²²⁰Pb in the g9/2–i11/2–j15/2 shell model with a Gaussian force

²²⁰Pb is modelled as twelve neutrons outside an inert ²⁰⁸Pb core, in the finite basis of the orbits 1g9/2, 0i11/2 and 0j15/2 at ε = 0, 0.8 and 1.4 MeV. They interact only through the force v exp(−r₁₂²/(0.8 b)²), for oscillator orbitals of length b, with v = −32 MeV in spin singlets and 16 MeV in triplets. Bound the ground-state energy E, the lowest of 9.5×10⁷ levels.

Bounds are rounded outwards (lower ones down, upper ones up). Gaps come from the printed numbers, and each set of other percentages is rounded to sum to 100%, counting any unlisted rest.

Diagonal elements of the interaction V, in MeV:
g9/2–g9/2, J = 0, 2, 4, 6, 8: −0.64, −0.17, −0.06, −0.02, 0.02
g9/2–i11/2, J = 1…10: 0.44, 0.29, 0.18, 0.11, 0.10, 0.02, 0.06, −0.06, 0.03, −0.31
g9/2–j15/2, J = 3…12: −0.34, −0.02, −0.11, 0.01, −0.05, 0.02, −0.02, 0.05, 0.01, 0.15
i11/2–i11/2, J = 0, 2, 4, 6, 8, 10: −0.52, −0.19, −0.08, −0.02, 0.02, 0.05
i11/2–j15/2, J = 2…13: 0.60, 0.37, 0.24, 0.14, 0.16, 0.03, 0.13, −0.06, 0.12, −0.19, 0.10, −0.74
j15/2–j15/2, J = 0, 2, 4, 6, 8, 10, 12, 14: −0.63, −0.24, −0.10, −0.05, −0.02, 0.01, 0.03, 0.05
Between J = 0 pairs in g9/2, i11/2, j15/2, V ≈ [−0.64, −0.42, −0.31; −0.42, −0.52, −1.16; −0.31, −1.16, −0.63].

Average over all determinants of (g9/2)¹⁰ (i11/2)². Pair counts times means of the unrounded V are 45·(−0.0440) for g9/2–g9/2, 20·0.0028 for g9/2–i11/2 and 1·(−0.0187) for i11/2–i11/2. With Σε = 1.6, this centroid gives E ≤ −0.34.

H is the sum over 66 pairs of V + (ε₁ + ε₂)/11, whose lowest eigenvalues are at least −1.775 (J = 0⁺), −0.701 (J = 2⁺), −0.543 (J = 13⁻) and −0.409 (J = 0⁺). So E ≥ 66·(−1.775) ≥ −117.15. By Yang's bound one pair state holds at most 12·28/(2·38) = 84/19 pairs, so filling the multiplets gives E ≥ (84/19)·(−1.775) + (420/19)·(−0.701) + (750/19)·(−0.543) ≥ −44.78.

Minimizing ⟨H⟩ over two-body density matrices that obey necessary conditions gives a lower bound. Coupled to good angular momentum, the matrix has 91 entries. D, Q and G require ⟨O†O⟩ ≥ 0 for O = aa, a†a† and a†a, and T1 and T2 require ⟨O†O + OO†⟩ ≥ 0 for a†a†a† and a†a†a, in blocks labelled by the rank and parity of O. Where a row's optimum clearly violates a block not yet imposed, one is named.
conditions | blocks, largest size | E ≥ | gap | violated eigenvalue | time
D | 25, 4 | −117.110 | 6195% | G(1⁺): −4.3 | 20 ms
DQ | 50, 4 | −117.110 | 6195% | G(1⁺): −4.3 | 70 ms
DG | 53, 5 | −2.666 | 25% | Q(0⁺): −0.30 | 0.1 s
DQG | 78, 5 | −2.526 | 18% | T2(9/2⁺): −0.11 | 0.1 s
+T1 | 117, 24 | −2.481 | 15% | T2(11/2⁺): −0.051 | 0.6 s
+T2 | 160, 73 | −2.278 | 4.5% | – | 6 s
From above, Hartree–Fock (0.1 s) gives −0.638 and seniority 0 (27 states, 20 ms) gives −2.195. So −2.278 ≤ E ≤ −2.195 MeV, with the lower bound from the +T2 row, whose own certificate isn't printed. Gaps to that upper bound are shares of 1.855 MeV, the trial state's gain below the centroid, and include that state's own error.

In the trial state, the DQG certificate's squares make up its gap of 0.331 MeV (Q 44%, G 37%, D 19%). Of its 28 G blocks, these matter most. Listed, from unrounded values, are the lowest eigenvalue at the DQ optimum, the MeV lost if the block is dropped, its squares' value in the trial state, and the main transitions in its leading square.
block | eigenvalue | loss | value | transitions
(1⁺) | −4.26 | 7.1 | 0.05 | 47% j15/2→j15/2, 27% i11/2→i11/2, 19% g9/2→g9/2
(2⁻) | −3.59 | 1.0 | <0.001 | 74% j15/2→i11/2, 26% i11/2→j15/2
(3⁺) | −4.26 | 0.24 | 0.01 | 84% j15/2→j15/2, 15% g9/2→g9/2
(3⁻) | −3.59 | 0.23 | 0.02 | 47% j15/2→i11/2, 33% j15/2→g9/2, 17% i11/2→j15/2
(4⁻) | −3.59 | 0.13 | 0.004 | 59% j15/2→i11/2, 23% i11/2→j15/2, 17% j15/2→g9/2
(5⁺) | −4.26 | 0.078 | <0.001 | 70% j15/2→j15/2, 28% g9/2→g9/2
(7⁺) | −4.26 | 0.022 | <0.001 | 52% g9/2→g9/2, 43% j15/2→j15/2
(2⁺) | −2.93 | 0.015 | 0.02 | 81% i11/2→g9/2, 16% g9/2→i11/2

The orbits' occupations (uncertified), and the number of pairs in the fullest J = 0 state, with I the total spin:
optimum | g9/2 | i11/2 | j15/2 | pairs | ⟨I²⟩
DQ | 2.04 | 5.11 | 4.85 | 66.00 | −5422.9
DQG | 8.28 | 2.55 | 1.16 | 2.73 | 0.0
+T1 | 8.47 | 2.43 | 1.10 | 2.65 | 0.0
+T2 | 8.71 | 2.30 | 0.99 | 2.45 | 1.5
Hartree–Fock | 10.00 | 1.56 | 0.44 | 1.00 | 70.2
seniority 0 | 8.70 | 2.28 | 1.02 | 2.51 | 0

With ⟨H⟩ ≤ −2.19 added, the last rung proves that the lowest state has, on average, 7.79 to 9.45 nucleons in g9/2, 1.65 to 3.05 in i11/2 and 0.54 to 1.54 in j15/2. So g9/2 holds at least 0.55 fewer than the 10 of simple filling.